How much charge puts NHe⁸⁺'s 1sσ level at −28.125?

An electron in ℝ³ has H = −½Δ − λ(7/r_A + 2/r_B) in atomic units, with A and B fixed 0.2 apart. 1sσ is the lowest level with axial angular momentum 0. We enclose the coupling λ at which its energy is −28.125.

Bounds are rounded outwards (lower ones down, upper ones up), and the denominator ⟨P·WP⟩ is rounded down. Gaps come from the printed bounds.

Put ξ = (r_A+r_B)/0.2, η = (r_B−r_A)/0.2 and ψ = e^(−0.75ξ)P(ξ,η). Times 2r_Ar_B, the equation becomes LP = λWP, with W = 1.8ξ + η ≥ 0.8 and
LP = −(ξ²−1)(P_ξξ − 1.5P_ξ) − 2ξ(P_ξ − 0.75P) − (1−η²)(P_ηη − 0.5625P) + 2ηP_η.
L is symmetric for the weight e^(−1.5ξ), under which ξ and η are independent, with ⟨ξ⟩ = 5/3, ⟨ξ²⟩ = 29/9, ⟨ξ³⟩ = 67/9, ⟨ξ⁴⟩ = 563/27, ⟨η²⟩ = 1/3, ⟨η⁴⟩ = 1/5, ⟨η⁶⟩ = 1/7 and ⟨η⁸⟩ = 1/9.

λ is the lowest eigenvalue of this problem, and Temple's bound needs a floor ρ under the second. The values of 1/λ are the eigenvalues of the attraction relative to −½Δ + 28.125. For one charge Z they are (2/15)Z times 1 (once), 1/2, 1/3, …, from hydrogen's levels at m = 0. By Weyl's inequality, the sum's second is at most A's second plus B's first. So 1/λ₂ ≤ (14/15)(1/2) + (4/15)(1), and ρ = 15/11 will do. Adding the two top ones already gives λ ≥ 5/6.

L acts as
L(1) = 0.5625 + 1.5ξ − 0.5625η²,
L(η) = 2.5625η + 1.5ξη − 0.5625η³,
L(η²) = −2 + 6.5625η² + 1.5ξη² − 0.5625η⁴,
L(ξ) = −1.5 − 1.4375ξ + 3ξ² − 0.5625ξη²,
so P = 32 + ξ + 15η + 5η² has LP = 6.5 + 46.5625ξ + 38.4375η + 3ξ² + 22.5ξη + 14.8125η² + 6.9375ξη² − 8.4375η³ − 2.8125η⁴ and WP = 57.6ξ + 32η + 1.8ξ² + 28ξη + 15η² + 9ξη² + 5η³.
Then ⟨P·LP⟩/⟨P·WP⟩ ≈ 3996.970/4402.600, the mean, is between 0.90786 and 0.90787, so λ ≤ 0.90787. The residual f = LP − 0.91WP is
6.5 − 5.8535ξ + 9.3175η + 1.362ξ² − 2.98ξη + 1.1625η² − 1.2525ξη² − 12.9875η³ − 2.8125η⁴.
Averaged over η, f² is about 44.821 − 82.080ξ + 59.654ξ² − 17.082ξ³ + 1.8550ξ⁴, and its exact coefficients give ⟨f²⟩ ≤ 11.8. The variance is at most ⟨f²/W⟩/⟨P·WP⟩, and W ≥ 0.8 puts that under 11.8/(0.8×4402.600) ≤ 0.00336. Temple's bound, mean − variance/(ρ − mean), is λ ≥ 0.90786 − 0.00336/(15/11 − 0.90787) ≥ 0.9004.

Goerisch's device recovers what W ≥ 0.8 wastes: for any polynomial w, ⟨f²/W⟩ ≤ 2⟨fw⟩ − ⟨Ww²⟩ + ⟨(f−Ww)²⟩/0.8. From 14.8 at w = 0, the best w of degrees (0,1) in ξ and η gives 8.85 (λ ≥ 0.90344), (1,2) gives 7.25 (λ ≥ 0.90424), (1,4) gives 4.62 (λ ≥ 0.90555), (2,6) gives 3.67 (λ ≥ 0.90603) and (4,8) gives 3.38 (λ ≥ 0.90617).

At w = 0, dropping any term but the 32 from 32 + ξ + 15η + 5η² leaves [0.611, 0.956] without 15η, [0.843, 0.912] without 5η² and [0.897, 0.909] without ξ.

Lehmann's method maximizes Temple's bound over all P of given degrees in ξ and η, still with ρ = 15/11. The small w has the same degrees as P, and the large w, which the gap refers to, one more in ξ and two more in η. Each row raises whichever degree turns out to help more.
degrees | λ ≥ (small w) | λ ≥ (large w) | λ ≤ | gap/λ | time
(0,0) | 0.622 | 0.834 | 0.959 | 14% | 2 ms
(0,1) | 0.852 | 0.890 | 0.912 | 2.4% | 3 ms
(0,2) | 0.8996 | 0.9048 | 0.9079 | 0.34% | 6 ms
(1,2) | 0.9046 | 0.9062 | 0.9074 | 0.13% | 10 ms
(1,3) | 0.90654 | 0.90696 | 0.90726 | 0.033% | 40 ms
(2,3) | 0.907055 | 0.907157 | 0.907230 | 0.0080% | 30 ms
(3,3) | 0.907145 | 0.907194 | 0.907227 | 0.0036% | 0.1 s
(3,4) | 0.907198 | 0.907212 | 0.907226 | 0.0015% | 90 ms
(4,4) | 0.9072173 | 0.9072212 | 0.9072247 | 0.00039% | 0.2 s

By scaling, charges 7 and 2 at the distance 0.2λ have the energy (−28.125)/λ². By the virial theorem, distance times energy falls as they part, so NHe⁸⁺ at 0.2 has 1sσ below (−28.125)/0.907225 ≤ −31.00.